Thermal correlation of the spin-½ XY antiferromagnet in a field on the two-leg ladder at T = 8

The infinite two-leg ladder has sites A and B in each cell (x). The bonds are A–A(1), A–B, B–B(1) and their translates, where a bare letter means cell 0. Each site has Pauli matrices X, Y, Z, and H is the sum of XᵢXⱼ + YᵢYⱼ over bonds and −3 Zᵢ over sites. Bound ⟨X₁X₂⟩, where spin 1 is on A and spin 2 is on A(1), in any equilibrium state at temperature T = 8 that has all of H's symmetries.

Bounds are rounded outwards (lower ones down, upper ones up), unless marked "about". Gaps come from the printed numbers.

In equilibrium no local operator a can lower the free energy, which gives the energy–entropy balance ⟨a†[H,a]⟩/T ≥ ⟨a†a⟩ ln(⟨a†a⟩/⟨aa†⟩). The right side is convex, and so at least its tangent (1 + t)⟨a†a⟩ − c⟨aa†⟩ whenever c ≥ eᵗ.

Number the nearby sites 3 = A(−1), 4 = B, 5 = A(2), 6 = B(1). Then [H, X₁] = −2iZ₁Y₂ − 2iZ₁Y₃ − 2iZ₁Y₄ − 6iY₁ and [H, Z₁] = −2iY₁X₂ − 2iY₁X₃ + 2iX₁Y₂ + 2iX₁Y₃ − 2iY₁X₄ + 2iX₁Y₄, and so on. Symmetry, with complex conjugation, reduces the averages needed below to m₁ = ⟨X₁X₂⟩, m₂ = ⟨Z₁Z₂⟩, m₃ = ⟨X₁X₄⟩, m₄ = ⟨X₂X₃⟩ and m₅ = ⟨X₂X₄⟩. Each inequality is scaled to whole numbers.

For a lower bound:
a = X₂ − X₁Z₂ − iY₁ + iZ₁Y₂ has ⟨a†a⟩ = 4 − 4m₂, ⟨aa†⟩ = 4 + 4m₂ and ⟨a†[H,a]⟩ = 16m₁ − 16m₃, and with t = 1/4, c = 9/7 gives 1 + 14m₁ + 71m₂ − 14m₃ ≥ 0.
a = Z₂ − iX₁Y₂ + iY₁X₂ − Z₁ has ⟨a†a⟩ = 4 − 8m₁ − 4m₂, ⟨aa†⟩ = 4 + 8m₁ − 4m₂ and ⟨a†[H,a]⟩ = 16 − 48m₁ − 16m₂ − 16m₃ + 16m₄ + 16m₅, and with t = 3/2, c = 9/2 gives 5 + 25m₁ − 5m₂ − m₃ + m₄ + m₅ ≥ 0.
The positive operator (1 − X₂X₄)(1 + X₁X₄) gives 1 − m₁ + m₃ − m₅ ≥ 0.
Added with weights 1, 14, 14, these make 85 + 350m₁ + m₂ − 14m₃ + 14m₄ ≥ 0. As no m exceeds 1 in size, m₁ ≥ −57/175, about −0.326.

For an upper bound:
a = X₁X₂ + Y₁Y₂ + Z₁Z₂ has ⟨a†a⟩ = 3 − 4m₁ − 2m₂, ⟨aa†⟩ = 3 − 4m₁ − 2m₂ and ⟨a†[H,a]⟩ = −16m₁ − 16m₃ + 16m₄ + 16m₅, and with t = 0, c = 1 gives −m₁ − m₃ + m₄ + m₅ ≥ 0.
a = Z₂ + iX₁Y₂ − iY₁X₂ − Z₁ has ⟨a†a⟩ = 4 + 8m₁ − 4m₂, ⟨aa†⟩ = 4 − 8m₁ − 4m₂ and ⟨a†[H,a]⟩ = −16 − 48m₁ + 16m₂ − 16m₃ − 16m₄ − 16m₅, and with t = 1/2, c = 5/3 gives −2 − 47m₁ + 2m₂ − 3m₃ − 3m₄ − 3m₅ ≥ 0.
Added with weights 3, 1, these make −2 − 50m₁ + 2m₂ − 6m₃ ≥ 0. As no m exceeds 1 in size, m₁ ≤ 3/25, about 0.120.

Imposing this for every a on k connected sites, at 12 equally spaced t up to ±1.1, with stationarity and positive density matrices on k + 1 sites, is a semidefinite program. Gaps are relative to the size of a 14-site cluster's uncertified −0.11.
k | shapes of k sites | unknown averages | m₁ ≥ | m₁ ≤ | gap | time
1 | 1 | 5 | −1.000 | 0.324 | 1204% | 0.2 s
2 | 2 | 16 | −0.180 | −0.055 | 114% | 0.2 s
3 | 2 | 80 | −0.146 | −0.078 | 62% | 1 s

At k = 3, the range is [−0.699, 0.699] without the balance inequalities, [−0.333, −0.069] with only the negative t, [−0.150, −0.064] with only the positive t, and [−0.149, −0.076] with four t up to ±0.9. Leaving out stationarity changes neither end by as much as 0.001. At other temperatures, with the t spaced to suit, it is [−0.034, −0.028] at T = 32, [−0.070, −0.052] at T = 16, [−0.267, −0.084] at T = 4 and [−0.364, −0.052] at T = 2.